Closed-form bounds for a C₁₃H₁₃ radical with one hexagon in the Hubbard model

The molecule is C₁₃H₁₃, with the SMILES [CH2]C1=CC(=C(C=C)C=C)C=CC1=C. Its 13 carbons, numbered in that order, have one π orbital each, and the 13 bonds are 1–2–…–7, 8–9, 10–11–12–13, 2–12, 4–10 and 5–8. The Hamiltonian is H = −t Σ hᵢⱼ + U Σ nᵢ↑nᵢ↓, where hᵢⱼ = Σσ (c†ᵢσ cⱼσ + h.c.) hops along a bond. Here t = 1 and U = 2.4, so energies are in units of t.

We bracket E₀, the lowest energy of this finite lattice model with 13 π electrons, from the bond graph and its spectrum. Working figures are rounded, while bounds come from interval arithmetic.

Bounds are rounded outwards (lower ones down, upper ones up), and working figures to the nearest. Gaps and percentages come from the printed bounds.

The graph is bipartite, with the seven atoms 1, 3, 5, 7, 9, 10 and 12 on one sublattice and six on the other, so by Lieb's theorem the ground state has spin 1/2. Its adjacency matrix A has one zero eigenvalue, and the others are ±x, where y = x² solves y⁶ − 13y⁵ + 61y⁴ − 130y³ + 131y² − 55y + 5 = 0. So x = 2.3138, 1.9021, 1.2343, 1.1756, 1 and 0.3501. Dropping the repulsion gives E₀ ≥ −2Σx ≥ −15.952.

Langer and Mattis's bound splits H − 7.8 by spin, into two copies of Tσ + 0.6Σsᵢ(nᵢσ − ½), where Tσ is one spin's hopping and sᵢ = 2nᵢ,−σ − 1 = ±1 is conserved. With s the diagonal matrix of those signs, each is at least −½tr√(A² + 0.36 − 0.6(As + sA)). Changing sign on one sublattice reverses only the last term, so by concavity it can be dropped:
E₀ ≥ 7.8 − tr√(A² + 0.36) ≈ 7.8 − 2(2.3903 + 1.9945 + 1.3724 + 1.3199 + 1.1662 + 0.6947) − 0.6 = −10.6760, and the certified bound is E₀ ≥ −10.677.

Counting closed walks avoids the eigenvalues. From tr A² = 26, Jensen's inequality gives E₀ ≥ 7.8 − 13√(2 + 0.36) ≥ −12.171. The graph has 13 bonds, 17 two-bond paths, 21 three-bond paths, four three-armed stars and one 6-cycle, so tr A⁴ = 2×13 + 4×17 = 94 and tr A⁶ = 2×13 + 12×17 + 6×21 + 12×4 + 12×1 = 416. The Gauss rule with these moments of y = x² has nodes at the roots of 91y² − 494y + 330, 0.7801 and 4.6484, with weights 8.9005 and 4.0995. It can only overestimate √(y + 0.36), whose fourth derivative is negative, so E₀ ≥ −10.879, which recovers 86% of the 1.494 that Jensen lost.

For upper bounds, let the two spins fill the negative levels of −A with opposite staggered potentials ±Δ. At Δ = 0.6, with ω = √(x² + Δ²), each eigenvalue ±x contributes −x²/ω to the hopping energy and Δ/ω to the total staggered moment.

x | eigenvalues | ω | x²/ω | Δ/ω
2.3138 | 2 | 2.3903 | 2.2397 | 0.2510
1.9021 | 2 | 1.9945 | 1.8140 | 0.3008
1.2343 | 2 | 1.3724 | 1.1101 | 0.4372
1.1756 | 2 | 1.3199 | 1.0471 | 0.4546
1.0000 | 2 | 1.1662 | 0.8575 | 0.5145
0.3501 | 2 | 0.6947 | 0.1764 | 0.8637
0.0000 | 1 | 0.6000 | 0.0000 | 1.0000

The hopping energy is −14.4896, and the moment per atom is m = 0.51105. Each atom's double occupancy is (1 − mᵢ²)/4, and uneven moments only lower the total, so this spin-density wave's repulsion is at most 7.8(1 − m²) ≈ 5.7629, and E₀ ≤ −8.726. A self-consistent unrestricted determinant reaches −8.838, with |n↑ − n↓| = 0.75 (1), 0.74 (13), 0.65 (7, 9), 0.50 (3), 0.45 (6, 8, 11), 0.44 (10), 0.43 (5), 0.36 (2, 12) and 0.35 (4) on the atoms in brackets.

A product of singlets puts the six-electron ground state on the hexagon {2, 3, 4, 10, 11, 12} (at most −4.9928) and the two-electron one on 6–7 and 8–9 (1.2 − √5.44 = −1.1324 each), and leaves one electron on each of atoms 1, 5 and 13. The other five bonds average to zero, so E₀ ≤ −7.257.

With the unrestricted determinant, −10.677 ≤ E₀ ≤ −8.838, a gap of 21% of that state's binding energy from separate atoms. The ground state is also a trial state at any other U′, with energy E₀ + (U′ − 2.4)D, where D = Σ⟨nᵢ↑nᵢ↓⟩. Langer and Mattis's bound is −15.952 at U′ = 0 and −6.072 at U′ = 7, so (−6.072 + 8.838)/4.6 ≤ D ≤ (−8.838 + 15.952)/2.4. The mean double occupancy D/13 therefore lies between 0.046 and 0.229.